How much frustration a ferromagnet on a six-coordinated trigonal net survives, J = (−1, −0.5, J₃)

Spins 1/2 sit on an infinite six-coordinated trigonal net. Its 3D cell has six sites (A1 to A6), and A2(0,−1,0) is A2 shifted by (0,−1,0) cells. Each cell's 18 bonds form three symmetry classes:
class 1, J₁ = −1: A1–A2, A1–A2(0,−1,0), A3–A4, A3–A4(−1,0,0), A5–A6, A5–A6(0,0,−1) (making chains)
class 2, J₂ = −0.5: A1–A4(−1,−1,1), A1–A5, A2–A3, A2–A6(−1,0,0), A3–A6(0,1,−1), A4–A5 (making chains)
class 3, J₃ > 0: A1–A6(0,−1,0), A1–A6(−1,0,−1), A2–A4(0,0,1), A2–A4(−1,−1,0), A3–A5(0,0,−1), A3–A5(−1,1,0) (making chains)
H = Σ J Sᵢ·Sⱼ counts each bond once, with ħ = 1. Bound J₃*, the largest J₃ at which the fully polarized state is a ground state.

Bounds are rounded outwards (lower ones down, upper ones up). Gaps and percentages come from the printed bounds.

Let p₁, p₂, p₃ average the singlet projector Π = 1/4 − S·S by class. A cell's energy exceeds the polarized state's by 6p₁ + 3p₂ − 6J₃p₃. Three spins obey aΠ₁₂ + bΠ₂₃ ≥ Π₁₃/(1/a + 1/b) for a, b > 0, like conductances in series. The path A1–A2(0,−1,0)–A1(0,−1,0)–A5(0,−1,0)–A6(0,−1,0) spans a class-3 bond. Sharing each ferromagnetic coupling among that path's symmetry copies gives 1/3 to each of its three class-1 bonds and 1/2 to its one class-2 bond. So J₃* ≥ 1/(3 × 3 + 2) = 1/11.

To test magnons of long wavelength, tilt the spins by small angles proportional to u = 0, −2, −1, 4, −1, 6 on A1, A2, A3, A4, A5, A6, growing by 12, 0 and 12 per cell along the axes. A bond's Π is then proportional to (Δu)², and by class Σ(Δu)² is 2 × 2² + 2 × 5² + 2 × 7² = 156, 2 × 1² + 2 × 4² + 2 × 5² = 84 and 2 × 6² + 2 × 12² + 2 × 18² = 1008. So J₃* ≤ (156 + 0.5 × 84)/1008 = 11/56 < 0.197.

Each of these optimized states lies below the polarized one for J₃ over its entry, by interval arithmetic.
state | J₃* ≤
24 unentangled spins, repeated by (1,1,−1) (1,−1,1) (1,−1,−1), with p₃ = 0.12 | 0.222
one 16-site and one 8-site cluster, repeated by (1,1,−1) (1,−1,1) (1,−1,−1), with p₃ = 0.20 | 0.221
one 16-site and one 8-site cluster joined by four 4-site, two 3-site and one 2-site gate, repeated by (1,1,−1) (1,−1,1) (1,−1,−1), with p₃ = 0.30 | 0.220
A search for compact bound states of two, three or four magnons found none that beats one magnon.

Spread the coefficients of 6p₁ + 3p₂ − 6J₃p₃ over a cluster to make an operator W, perhaps with added terms whose weights cancel over equivalent places. If W ≥ 0, then summing its symmetry copies shows that no state lies below the polarized one, so J₃* ≥ J₃. Here are six of 50 clusters tried with tuned weights, each the best trade-off of bound and simplicity in its size range, except one, picked as a weaker contrast:
I, a pentagon with one of its 20 neighbours: A1, A2, A1(0,1,0), A6, A5, A4(−1,0,1)
II, a pentagon with four of its 20 neighbours: A1, A2, A1(0,1,0), A6, A5, A3(0,0,1), A4(0,0,1), A4(−1,0,1), A5(0,0,1)
III, a pentagon with six of its 20 neighbours: A1, A2, A1(0,1,0), A6, A5, A3(0,0,1), A4(0,0,1), A3, A4, A4(−1,0,1), A5(0,0,1)
IV, a pentagon with eight of its 20 neighbours: A1, A2, A1(0,1,0), A6, A5, A3(0,0,1), A4(0,0,1), A3, A4, A4(−1,0,1), A5(0,0,1), A3(0,−1,1), A4(−1,−1,1)
V, a class-3 bond with eight of its ten neighbours and three further sites: A1, A6(0,−1,0), A2(0,−1,0), A5(0,−1,0), A4(−1,−1,1), A2(1,−1,0), A5(0,−1,1), A5, A3(0,−1,1), A4(0,−1,1), A3(0,−2,1), A2, A1(0,−1,0)
VI, a pentagon with nine of its 20 neighbours: A1, A2, A1(0,1,0), A6, A5, A3(0,0,1), A4(0,0,1), A3, A4, A4(−1,0,1), A5(0,0,1), A3(0,−1,1), A4(−1,−1,1), A6(0,0,−1)
The table has the best J₃ at which a search by Newton's method certified each, to 0.001, with the number of free weights in brackets.
cluster | sites | equal weights | tuned weights | added pair terms | added four-site terms | gap relative to 0.197 | seconds
I | 6 | 0.076 | 0.090 (3) | 0.090 (4) | none free | 54% | 0.2
II | 9 | 0.125 | 0.126 (1) | none free | none free | 36% | 0.2
III | 11 | 0.109 | 0.127 (12) | 0.138 (31) | not run | 30% | 4
IV | 13 | 0.094 | 0.127 (15) | 0.145 (48) | not run | 26% | 29
V | 13 | 0.093 | 0.127 (13) | 0.146 (45) | not run | 26% | 27
VI | 14 | 0.089 | 0.127 (16) | 0.148 (55) | not run | 25% | 34

At J₃ = 0.12, number the sites of II from 1 to 9 and share out these weights evenly:
Π, class 1, total 6: 2.6 over 1–2, 4–9, 6–8; 3.4 over 2–3, 4–5, 6–7
Π, class 2, total 3: 3 over 1–5, 3–8, 7–9
Π, class 3, total −0.72: −0.72 over 2–7, 3–4, 5–6
Interval Cholesky factorization proves W ≥ 0.028 outside the polarized multiplet, where it vanishes, so J₃* ≥ 0.12. The table's 0.126 comes from a separate certificate at that J₃, with the weights tuned to seven decimals.

The best lower bound is the table's entry for VI with added pair terms, whose certificate isn't printed. So 0.148 ≤ J₃* ≤ 0.197. Cluster VI closes 54% of the distance from 1/11 to 0.197. No state tried beats the single magnon's 0.197, but the bounds leave room for one.